Temple and Schur bounds for Mn₃Fe₂ as a 5-site fragment of the honeycomb lattice

Sites 1, 4, 5 are Mn³⁺ (s = 2); sites 2, 3 are Fe³⁺ (s = 5/2). H = Σ J Sᵢ·Sⱼ over 4 bonds (model values, cm⁻¹):
J = 40 on 3–4
J = 30 on 1–3, 2–4, 3–5
Bound E(S), the lowest energy of total spin S, and find the ground state's spin.

Bounds are rounded outwards (lower ones down, upper ones up), and the squared elements w and the terms of Schur's sum are rounded up. Errors and differences come from the printed numbers.

With S(…) summing spins, H is H₀ = 30 S(1,4,5)·S₃ plus V = 30 S₂·S₄ + 10 S₃·S₄. If S(1,5), S(1,4,5) and S(1,3,4,5) have spins a, b and c, H₀ has Kambe's levels ε = −15 b(b+1) + 15 c(c+1) − 131.25. Piece by piece,
  10 S₄·S(2,3) ≥ −10×2×(5 + 1) = −120
  20 S₂·S₄ ≥ −20×2×(5/2 + 1) = −140
Pairs in several pieces get their full J: 20 + 10 = 30 on 2–4. So V ≥ −120 − 140 = −260.

By Weyl, a sector's nth level is at least its nth ε − 260; ρ is this bound for n = 2. Its first Kambe state has ⟨H⟩ = η ≥ E, where each bond of V adds J × projection factors × the dot product of the groups it joins. V's squared elements w to other states follow from 6j symbols, and only nonzero ones are listed. Temple gives E ≥ η − Σw/(ρ − η) if η < ρ. The Schur complement gives E ≥ L if L < ρ and Σ w/(ε − 260 − L) ≤ η − L.

S = 1, 51 multiplets: (a, b, c) = (4, 6, 7/2) at ε = −525, (3, 5, 5/2) at −450, (4, 5, 5/2) at −450, (2, 4, 3/2) at −375, …
  η = −525 + 30×(14/27)×(−45/4) + 10×(1/3)×(−35/2) = −2275/3, between −758.334 and −758.333, and ρ = −710.
  To (4, 5, 5/2) at −450: w = 30²×260/231 < 1013
  To (4, 5, 7/2) at −345: w = (5×30 − 7×10)²×65/1386 < 300.2
  Temple: E ≥ −758.334 − 1313.2/48.333 ≥ −785.51, worse than Weyl's −785.
  Schur: L = −775.55 works, as 1013/65.55 + 300.2/170.55 ≤ 15.454 + 1.761 = 17.215 ≤ 17.216.

S = 2, 75 multiplets: (a, b, c) = (4, 6, 7/2) at ε = −525, (3, 5, 5/2) at −450, (4, 5, 5/2) at −450, (4, 6, 9/2) at −390, …
  η = −525 + 30×(14/27)×(−37/4) + 10×(1/3)×(−35/2) = −6545/9, between −727.2223 and −727.2222, and ρ = −710.
  To (4, 5, 5/2) at −450: w = 30²×234/77 < 2735.1
  To (4, 6, 9/2) at −390: w = 30²×350/729 < 432.1
  To (4, 5, 7/2) at −345: w = (37×30 − 63×10)²×65/112266 < 133.4
  To (4, 5, 9/2) at −210: w = 30²×50/8019 < 5.6117
  Temple: E ≥ −727.2223 − 3306.2117/17.2222 ≥ −919.20, worse than Weyl's −785.
  Schur: L = −774.15 works, as 2735.1/64.15 + 432.1/124.15 + 133.4/169.15 + 5.6117/304.15 ≤ 42.6361 + 3.4805 + 0.7887 + 0.0185 = 46.9238 ≤ 46.9277.

S = 3, 85 multiplets: (a, b, c) = (4, 6, 7/2) at ε = −525, (3, 5, 5/2) at −450, (4, 5, 5/2) at −450, (4, 6, 9/2) at −390, …
  η = −525 + 30×(14/27)×(−25/4) + 10×(1/3)×(−35/2) = −6125/9, between −680.556 and −680.555, and ρ = −710.
  To (4, 5, 5/2) at −450: w = 30²×390/77 < 4559
  To (4, 6, 9/2) at −390: w = 30²×770/729 < 950.7
  To (4, 5, 7/2) at −345: w = (25×30 − 63×10)²×65/112266 < 8.338
  To (4, 5, 9/2) at −210: w = 30²×10/729 < 12.35
  Temple fails, as η ≥ ρ.
  Schur: L = −767.72 works, as 4559/57.72 + 950.7/117.72 + 8.338/162.72 + 12.35/297.72 ≤ 78.985 + 8.076 + 0.052 + 0.042 = 87.155 ≤ 87.164.

S = 4, 82 multiplets: (a, b, c) = (4, 6, 7/2) at ε = −525, (3, 5, 5/2) at −450, (4, 5, 5/2) at −450, (4, 6, 9/2) at −390, …
  η = −525 + 30×(14/27)×(−9/4) + 10×(1/3)×(−35/2) = −1855/3, between −618.3334 and −618.3333, and ρ = −710.
  To (4, 5, 5/2) at −450: w = 30²×130/21 < 5571.5
  To (4, 6, 9/2) at −390: w = 30²×14/9 = 1400
  To (4, 5, 7/2) at −345: w = (30 − 7×10)²×65/1386 < 75.037
  To (4, 5, 9/2) at −210: w = 30²×2/99 < 18.182
  Temple fails, as η ≥ ρ.
  Schur: L = −755.27 works, as 5571.5/45.27 + 1400/105.27 + 75.037/150.27 + 18.182/285.27 ≤ 123.0727 + 13.2992 + 0.4994 + 0.0638 = 136.9351 ≤ 136.9366.

Diagonalization certifies −765.5017 ≤ E(1) ≤ −765.5016. Errors from that upper end, relative to η − E ≈ −758.333 + 765.5016 = 7.1686, with Schur and Ritz keeping the lowest Kambe states exactly:
  Weyl: ≥ −785 (272%)
  Temple: ≥ −785.51 (279%)
  1 state: ≥ −775.55 (140%), ≤ −758.333 (100%)
  3 states: ≥ −766.48 (14%), ≤ −764.36 (16%)
  6 states: ≥ −766.07 (7.9%), ≤ −764.62 (12%)
  11 states: ≥ −765.518 (0.23%), ≤ −765.487 (0.20%)
  18 states: ≥ −765.5026 (0.014%), ≤ −765.5004 (0.017%)
Second-order perturbation theory, −758.333 − 1013/75 − 300.2/180 ≈ −773.51, is too low by 112% of η − E.

For other spins Weyl gives E(5) ≥ −785 from (4, 6, 7/2), E(6) ≥ −785 from (4, 6, 7/2), E(0) ≥ −710 from (3, 5, 5/2), and no less for the rest. Schur improves that to E(5) ≥ −736.3 and E(6) ≥ −656.8. That leaves S = 1, 2 and 3 open. With every sector diagonalized, E(1) ≤ −765.5016 and any other spin has E ≥ −747.403, so 1 is lowest, by at least 18.0986 cm⁻¹.